Bounds on the magnetization curve of the spin-1/2 Heisenberg antiferromagnet on a modulated square-octagon lattice, J = (1/4, 1, 1/2)

Spins 1/2 sit on an infinite square-octagon lattice with a periodic pattern of couplings. Its 2D cell has four sites (A1 to A4), and A3(1,0) is A3 shifted by (1,0) cells. Each cell's six bonds form three symmetry classes:
class 1, J₁ = 1/4: A1–A2, A3–A4 (making dimers)
class 2, J₂ = 1: A1–A4, A2–A3 (making dimers)
class 3, J₃ = 1/2: A1–A3(1,0), A2–A4(0,1) (making dimers)
H = Σ J Sᵢ·Sⱼ − h Σ Sᶻᵢ counts each bond once, with ħ = 1. Bound the ground-state energy per site e at every h ≥ 0, and the field h* at which all spins become polarized.

Decimal bounds and ranges are rounded outwards (lower ends down, upper ends up). Gaps come from the rounded bounds.

Let c₁, c₂, c₃ be the mean of ⟨S·S⟩ over each class, and m that of ⟨Sᶻ⟩. Then e = (1/8)c₁ + (1/2)c₂ + (1/4)c₃ − hm. A piece with total spin T has Tᶻ ≤ T, so any rising line under its levels, plotted against T, is an operator inequality in Tᶻ. Averaged over the piece's symmetry copies, it holds for these means in any state. S₁, S₂, … are a piece's spins as listed, and a sum of spins shares its letter with its quantum number.

The bond A1–A2 has levels −3/4, 1/4 at T = 0, 1, so c₁ ≥ max[−3/4, 2m − 3/4].
The bond A1–A4 likewise gives c₂ ≥ max[−3/4, 2m − 3/4].
The bond A1–A3(1,0) likewise gives c₃ ≥ max[−3/4, 2m − 3/4].
(a) On the three-arm star {A1, A2, A4, A3(1,0)}, K = S₂+S₃+S₄ and T = S₁+K give S₁·K = (1/2)T(T+1) − (1/2)K(K+1) − 3/8. Its lowest level for each T is −3/4, −5/4, 3/4 at T = 0, 1, 2, and Tᶻ averages to 4m. So
  c₁ + c₂ + c₃ ≥ max[−5/4, 8m − 13/4].
(b) On the two-arm star {A1, A4, A3(1,0)}, K = S₂+S₃ and T = S₁+K give S₁·K = (1/2)T(T+1) − (1/2)K(K+1) − 3/8. Its lowest level for each T is −1, 1/2 at T = 1/2, 3/2, and Tᶻ averages to 3m. So
  c₂ + c₃ ≥ max[−1, (9/2)m − 7/4].

Minimizing e under these, with c₁ ≤ 1/4, c₂ ≤ 1/4, c₃ ≤ 1/4 and |m| ≤ 1/2, gives a broken line:
h | optimal c₁, c₂, c₃ | optimal m | e ≥
0 to 1/2 | −1/4, −3/4, −1/4 | 0 | −15/32
1/2 to 1 | −1/4, −1/2, −1/2 | 1/8 | −13/32 − (1/8)h
1 to 7/4 | −5/12, −5/12, −5/12 | 1/6 | −35/96 − (1/6)h
above 7/4 | 1/4, 1/4, 1/4 | 1/2 | 7/32 − (1/2)h
As e is concave in h, and its slope is at least −1/2, only the corners need proof, each by a positive combination of the inequalities:
  h = 0: e = (1/4)c₂ + (1/8)(c₁ + c₂ + c₃) + (1/8)(c₂ + c₃) ≥ −3/16 − 5/32 − 1/8 = −15/32
  h = 1/2: e = (1/4)(c₂ − 2m) + (1/8)(c₁ + c₂ + c₃) + (1/8)(c₂ + c₃) ≥ −3/16 − 5/32 − 1/8 = −15/32
  h = 1: e = (3/8)(c₂ − 2m) + (1/8)(c₃ − 2m) + (1/8)(c₁ + c₂ + c₃) ≥ −9/32 − 3/32 − 5/32 = −17/32
  h = 7/4: e = (1/8)(c₁ − 2m) + (1/2)(c₂ − 2m) + (1/4)(c₃ − 2m) ≥ −3/32 − 3/8 − 3/16 = −21/32

Trial states give upper bounds. In the cone state the spins have azimuth 0° at A1, 180° at A2, 0° at A3, 180° at A4, advancing by 180° and 180° per cell along the axes, and one polar angle θ. So e ≤ −(7/32) sin²θ + (7/32) cos²θ − (1/2)h cos θ, which is least at cos θ = (4/7)h, up to 1.
State 1 has each class-2 bond at its lowest level with T = Tᶻ = 0: c₁ = 0, c₂ = −3/4, c₃ = 0 and m = 0, so e ≤ −3/8.
State 2 has all spins up: c₁ = 1/4, c₂ = 1/4, c₃ = 1/4 and m = 1/2, so e ≤ 7/32 − (1/2)h.

The pieces are added one at a time below. Gaps are relative to 0.375, the size of the trial energy at h = 0. The last column is what the inequalities allow once e is at most the trial energy, before that is rounded.
h | e ≥ from bonds | with (a) | with (b) | e ≤ | gap | m over its saturated value
0 | −0.657 | −0.532 | −0.469 | −0.375 (state 1) | 25% | ≤ 0.32
0.25 | −0.657 | −0.532 | −0.469 | −0.375 (state 1) | 25% | ≤ 0.38
0.5 | −0.657 | −0.532 | −0.469 | −0.375 (state 1) | 25% | ≤ 0.45
0.75 | −0.657 | −0.532 | −0.500 | −0.375 (state 1) | 33% | ≤ 0.57
1 | −0.657 | −0.532 | −0.532 | −0.375 (state 1) | 42% | ≤ 0.75
1.25 | −0.657 | −0.573 | −0.573 | −0.441 (cone) | 35% | ≤ 0.86
1.5 | −0.657 | −0.615 | −0.615 | −0.540 (cone) | 20% | 0.14 to 0.93

Above h = 7/4 the lower bound equals the polarized state's energy, so h* ≤ 7/4 = 1.75. The cone is lower than that state up to h = 7/4. So h* = 7/4 exactly.